Temple's bound by hand for the lowest S level of charges −2, −1, +5 with masses 1, 1, 4

Particles 1, 2 and 3 have charges −2, −1, +5 and masses 1, 1, 4, and move in continuous space. With ħ = 1,
H = p₁²/2 + p₂²/2 + p₃²/8 − 10/r₁ − 5/r₂ + 2/r₁₂,
where r₁ and r₂ are measured from particle 3 and p₃ = −p₁ − p₂.
The S sector has L = 0 and even parity. Its continuum starts at E∞ = −40, the 1s energy of the pair (1, 3), whose reduced mass is 0.8. Enclose its lowest level E₁ with a single exponential, relative to the binding energy B = E∞ − E₁.

Bounds are rounded outwards (lower ones down, upper ones up). Gaps and the final percentages come from the printed numbers.

Removing the recoil. Particle 3's kinetic energy and a share of particle 1's attraction form a hydrogenic problem, so p₃²/8 − 2/r₁ ≥ −4 × 2²/2. That leaves an atom with a fixed centre:
H ≥ H′ = p₁²/2 + p₂²/2 − 8/r₁ − 5/r₂ + 2/r₁₂ − 8

The next level. Removing the positive term 2/r₁₂ lowers the first levels to −52.5 (1s1s), −43.125 (1s2s) and −41.3888… (1s3s). On 1s1s and 1s2s, r₁₂ has the matrix D ≈ [0.3630, −0.1005; −0.1005, 1.218], and by Cauchy–Schwarz 1/r₁₂ is at least the operator that is D⁻¹ on them and 0 elsewhere (Bazley's projection). Adding 2D⁻¹ to their energies gives [−46.8616, 0.4652; 0.4652, −41.4446], with eigenvalues −46.901 and −41.405. 1s3s and the higher states stay put, so, rounding down, E₂ ≥ −41.41. With no level in between, (H − E₁)(H + 41.41) ≥ 0, which is Temple's E₁ ≥ ⟨H⟩ − σ²/(−41.41 − ⟨H⟩) for a state with ⟨H⟩ < −41.41 and variance σ².

An uncorrelated function. Take φ = exp(−8r₁ − r₂), with θᵢ the angle at particle i:
Hφ/φ = −40.625 − 3.75/r₂ + 2/r₁₂ − 2 cos θ₃.
Here ⟨1/r₂⟩ = 1, ⟨1/r₁₂⟩ = 712/729 and ⟨cos θ₃⟩ = 0, so ⟨H⟩ ≈ −40.6250 − 3.7500 + 1.9534 = −42.4216, which rounds up to −42.421. Also ⟨1/r₁₂²⟩ = 8320/3969 − (32768/250047) ln(8) ≈ 1.824, ⟨1/r₂²⟩ = 2, ⟨1/(r₂r₁₂)⟩ = 136/81, ⟨cos² θ₃⟩ = 1/3 and ⟨cos θ₃/r₁₂⟩ = 64/729. The covariances of 1/r₂, 1/r₁₂ and cos θ₃ are
[1.00, 0.702, 0; 0.702, 0.870, 0.0878; 0, 0.0878, 0.333].
Weighted by the coefficients in Hφ/φ, the diagonal gives 14.06 + 3.48 + 1.33 and the cross terms −11.23, so σ² ≈ 7.64. Subtracting 7.64/1.011 gives −49.98 ≤ E₁ ≤ −42.421.

A correlated function. Take φ = exp(−8r₁ − 0.8r₂ − 0.1r₁₂):
Hφ/φ = −40.41 − 4/r₂ + 2.2/r₁₂ − 0.8 cos θ₁ − 0.08 cos θ₂ − 1.6 cos θ₃.
Here ⟨1/r₂⟩ ≈ 0.89806, ⟨1/r₁₂⟩ ≈ 0.88448, ⟨cos θ₁⟩ = 7688/78401, ⟨cos θ₂⟩ = 76880/78401 and ⟨cos θ₃⟩ = 961/78401, so ⟨H⟩ ≈ −40.4100 − 3.5922 + 1.9459 − 0.0784 − 0.0784 − 0.0196 = −42.2327, which rounds up to −42.232. The covariances of 1/r₂, 1/r₁₂, cos θ₁, cos θ₂ and cos θ₃ are
[0.79923, 0.58853, 0.073567, −0.036425, −4.5532e-4; 0.58853, 0.72758, −0.0034200, −0.034200, 0.073567; 0.073567, −0.0034200, 0.33136, −0.0042750, −0.32259; −0.036425, −0.034200, −0.0042750, 0.0053267, −0.0045532; −4.5532e-4, 0.073567, −0.32259, −0.0045532, 0.33358].
Weighted by the coefficients in Hφ/φ, the diagonal gives 12.788 + 3.521 + 0.212 + 0.00003 + 0.854 and the cross terms −11.238, so σ² ≈ 6.137. Subtracting 6.137/0.822 gives −49.70 ≤ E₁ ≤ −42.232.

For scale, a separate calculation with 91 Hylleraas terms gives −44.28988 ≤ E₁ ≤ −44.28959, whose upper end gives B ≈ 4.29. These are several choices of exp(−αr₁ − βr₂ + γr₁₂), some tuned on a coarse grid:
choice | α, β, γ | E₁ ≤ | σ² | E₁ ≥ | gap/B
hydrogenic | 8, 4, 0 | −43.48 | 34.0 | −59.91 | 3.8
tuned for ⟨H⟩ at γ = 0 | 8, 2.8, 0 | −44.155 | 19.28 | −51.18 | 1.6
tuned for Temple at γ = 0 | 8, 1, 0 | −42.421 | 7.64 | −49.98 | 1.8
tuned for ⟨H⟩ | 7.8, 2.8, −0.15 | −44.17 | 23.9 | −52.83 | 2.0
tuned for Temple | 8, 0.8, −0.1 | −42.232 | 6.137 | −49.70 | 1.7
exact cusps | 8, 4, 1 | −43.184 | 70.98 | −83.2 | 9.3

One more term, ψ = (1 + t f) exp(−8r₁ − 0.8r₂ − 0.1r₁₂), with t chosen for the lower bound:
f | t | E₁ ≤ | σ² | E₁ ≥ | gap/B
r₁₂² | −0.017 | −42.343 | 6.64 | −49.46 | 1.7
The table leaves out f = r₁₂, r₁r₂ cos θ₃, (r₁ − r₂)², r₁r₂, r₁, r₂, r₂² and (r₁₂ − r₂), each of which removes under 3% of the lower bound's error. For f = r₁₂², in Lehmann's form, E₁ ≥ −41.41 + ‖(H + 41.41)ψ‖²/⟨ψ|H + 41.41|ψ⟩ ≈ −41.41 − (6.814 + 18.07t + 433.3t²)/(0.8229 − 0.5698t − 28.54t²), which at t = −0.017 is at least −49.46.

Measured from −44.28959, that function's upper bound is 45% of B higher and its lower bound 120% lower, against 190% without repulsion. Bazley's small matrix itself gives E₁ ≥ −46.91, which is 61% lower, and so beats every Temple bound from these one- and two-term functions.